Inner projections for two anyons with statistics parameter 1/4 in a trap, with dipolar repulsion

Two anyons in a plane gain the phase exp(iπα), α = 1/4, on exchange, and their wavefunction vanishes at contact. They have H = ½(p₁² + p₂² + r₁² + r₂²) + V in oscillator units, with V = 10/r³ at distance r. E is the lowest level with relative angular momentum −2 + α and an unexcited centre of mass.

Bounds are rounded outwards (lower ones down, upper ones up). Gaps come from the printed numbers.

Write the state as f(r) times the free r^(7/4) exp(−r²/4). On f, H = 15/4 + K + V, and means ⟨…⟩ have the weight r^(9/2) exp(−r²/2). Here Krᵏ = k rᵏ − k(k + 7/2) rᵏ⁻², so Kr = −(9/2)/r + r and Kr² = −11 + 2r². Its levels are 0, 2, 4, … ⟨Krᵏ⟩ = 0 and ⟨r⟩ = μ = √2 Γ(13/4)/Γ(11/4) ≈ 2.241535 give ⟨r⁻¹⟩ = (2/9)μ, ⟨r²⟩ = 11/2, ⟨r³⟩ = (13/2)μ, ⟨r⁴⟩ = 165/4, ⟨r⁵⟩ = (221/4)μ, ⟨r⁶⟩ = 3135/8 and ⟨r⁷⟩ = (4641/8)μ.

Schwarz's inequality gives V ≥ |g⟩⟨g|/⟨g²/V⟩ for any g. Choosing g = (K − ε)f makes this weaker repulsion solvable: it lifts as many of K's levels above ε as the quadratic form G = ⟨fg⟩ + ⟨g²/V⟩ has negative directions. Try f = 1, with Kf = 0 and 1/V = r³/10:
⟨r³f²⟩ = ⟨r³⟩ = (13/2)μ.
So G ≈ 1.4570ε² − ε, negative from 0 to 0.686. Hence E − 15/4 ≥ 0.686.

At ε = 1.024, one level must be lifted:
f = 1 − 1.5r − 0.012r²
g = 6.75/r − 0.892 + 0.036r − 0.011712r²
⟨fg⟩ ≈ ⟨6.75/r − 11.017 + 1.293r − 0.055008r² + 0.017136r³ + 0.000140544r⁴⟩ ≈ −4.80347
⟨g²/V⟩ ≈ ⟨4.55625r − 1.2042r² + 0.128166r³ − 0.0222336r⁴ + 0.00221902r⁵ − 0.0000843264r⁶ + 0.0000137171r⁷⟩ ≈ 4.79974.
G ≈ −0.00373 < 0, so E − 15/4 ≥ 1.024. Bazley's projection on 1, 2, 4, 8 and 16 of K's eigenfunctions gives 0.686, 0.942, 1.0168, 1.02573 and 1.026100.

Building f from the first n of 1, r, r², …, with Rayleigh–Ritz in the same, encloses E − 15/4. Gaps are relative to V's shift of this level, about 1.03.
n | lower | upper | gap | time
2 | 1.0243 | 1.0312 | 0.67% | 8 ms
3 | 1.0245 | 1.0285 | 0.39% | 9 ms
4 | 1.0252 | 1.0269 | 0.17% | 10 ms
6 | 1.02599 | 1.02615 | 0.016% | 10 ms
8 | 1.0261093 | 1.0261181 | 0.00085% | 20 ms
12 | 1.02611511 | 1.02611606 | 9.2×10⁻⁵% | 50 ms
16 | 1.026115599 | 1.026115650 | 5.0×10⁻⁶% | 90 ms
So 4.776115599 ≤ E ≤ 4.776115650.